Three quarks of masses 2, 2 and 15 with a Coulomb strength of 0.6

In the 3D continuum (ħ = 1), with no exchange symmetry imposed, H = p₁²/4 + p₂²/4 + p₃²/30 + Σ (rᵢⱼ − 0.6/rᵢⱼ). Bound the lowest energy E at zero total momentum.

Final and intermediate bounds are rounded outwards (lower ones down, upper ones up), with their coefficients rounded in the safe direction. Gaps come from the printed numbers.

1. Sharing the kinetic energy. Each of these momenta is conjugate to its pair's separation, and is squared using p₁ + p₂ + p₃ = 0:
k₁₂ = p₁/2 − p₂/2, k₁₂² = p₁²/2 + p₂²/2 − p₃²/4
k₁₃ = 3p₁/4 − p₃/4, k₁₃² = 3p₁²/4 − 3p₂²/16 + p₃²/4
k₂₃ = 3p₂/4 − p₃/4, k₂₃² = −3p₁²/16 + 3p₂²/4 + p₃²/4
The kinetic energy is at least 0.272k₁₂² + 76k₁₃²/375 + 76k₂₃²/375, term by term:
p₁²: (1/2)·0.272 + (3/4)(76/375) − (3/16)(76/375) = 1/4
p₂²: (1/2)·0.272 − (3/16)(76/375) + (3/4)(76/375) = 1/4
p₃²: −(1/4)·0.272 + (1/4)(76/375) + (1/4)(76/375) = 1/30

2. The pairs. H is at least the sum of three pair Hamiltonians, each its ak² plus its potential. If φu > 0 and Q = r(h − ε)(φu)/φ ≥ 0, then h ≥ ε, by Barta's inequality. The polynomial u is the series solution of Q = 0, cut off and rounded down.
As 0.272 ≥ 1/3.68, pair 12 is at least h/3.68, with h = −∇² − 2.208/r + 3.68r.
ε = 2.03, φ = exp(−3r): Q = −ru″ − (2 − 6r)u′ + (3.792 − 11.03r + 3.68r²)u.
Then u = 1 + 1.896r + 1.255r² gives Q ≥ 0.005632r + 2.5860r² − 6.8654r³ + 4.6184r⁴ ≥ 0, as 6.8654² ≤ 4·2.5860·4.6184.
As 76/375 ≥ 1/4.94, pairs 13 and 23 are each at least h/4.94, with h = −∇² − 2.964/r + 4.94r.
ε = 1.37, φ = exp(−3.5r): Q = −ru″ − (2 − 7r)u′ + (4.036 − 13.62r + 4.94r²)u.
Then u = 1 + 2.01r + 1.42r² gives Q ≥ 0.016 + 0.04236r + 3.174r² − 9.411r³ + 7.014r⁴ ≥ 0, as 9.411² ≤ 4·3.174·7.014.
So E ≥ 2.03/3.68 + 1.37/4.94 + 1.37/4.94 ≥ 1.106.

3. A Gaussian. Take ψ = exp(−(r₁₂² + 3r₁₃² + 3r₂₃²)/2), and read its coefficients as conductances, with Laplacian
L = [4, −1, −3; −1, 4, −3; −3, −3, 6].
With node 3 grounded, its inverse is [4, 1; 1, 4]/15.
The resistances Rᵢⱼ are 6 (12), 4 (13) and 4 (23), over 15. Each component of rᵢⱼ has the variance Rᵢⱼ/2, so ⟨r⟩ = 2√(R/π) and ⟨1/r⟩ = 2/√(πR), while ⟨pᵢ²⟩ = 3Lᵢᵢ/2. The kinetic energy is (3/4)(4/2 + 4/2 + 6/15) = 3.3, Σ⟨1/r⟩ = 2√(15/π)·(1/√6 + 1/√4 + 1/√4) ≥ 6.1543, and Σ⟨r⟩ = 2(√6 + √4 + √4)/√(15π) ≤ 1.8791.

4. The upper bound. Stretching that state by t gives ⟨H⟩ ≤ 3.3/t² + 1.8791t − 3.6925/t. At t = 1.1, E ≤ 1.438.

Result: 1.106 ≤ E ≤ 1.438. The gap is 12.2% of the trial state's kinetic energy, 3.3/1.1² ≈ 2.73. Exact pair levels, which guided each ε, would give 1.225, and a basis of Gaussians gives 1.290 (both uncertified).

Second case. With no exchange symmetry imposed, H = p₁²/4 + p₂²/4 + p₃²/30 + Σ (rᵢⱼ − 1/rᵢⱼ).

1. Sharing the kinetic energy. As in the last case.

2. The pairs.
As 0.272 ≥ 1/3.68, pair 12 is at least h/3.68, with h = −∇² − 3.68/r + 3.68r.
ε = −0.93, φ = exp(−3.5r): Q = −ru″ − (2 − 7r)u′ + (3.32 − 11.32r + 3.68r²)u.
Then u = 1 + 1.66r + 0.968r² gives Q ≥ 0.0032r + 1.654r² − 4.849r³ + 3.562r⁴ ≥ 0, as 4.849² ≤ 4·1.654·3.562.
As 76/375 ≥ 1/4.94, pairs 13 and 23 are each at least h/4.94, with h = −∇² − 4.94/r + 4.94r.
ε = −3.52, φ = exp(−4.1r): Q = −ru″ − (2 − 8.2r)u′ + (3.26 − 13.29r + 4.94r²)u.
Then u = 1 + 1.63r + 0.898r² gives Q ≥ 0.0018r + 0.9319r² − 3.883r³ + 4.436r⁴ ≥ 0, as 3.883² ≤ 4·0.9319·4.436.
So E ≥ −0.93/3.68 − 3.52/4.94 − 3.52/4.94 ≥ −1.678.

3. A Gaussian. As in the last case.

4. The upper bound. Stretching that state by t gives ⟨H⟩ ≤ 3.3/t² + 1.8791t − 6.1543/t. At t = 0.87, E ≤ −1.079.

Result: −1.678 ≤ E ≤ −1.079. The gap is 13.7% of the trial state's kinetic energy, 3.3/0.87² ≈ 4.36. Exact pair levels would give −1.610, and a basis of Gaussians gives −1.448 (both uncertified).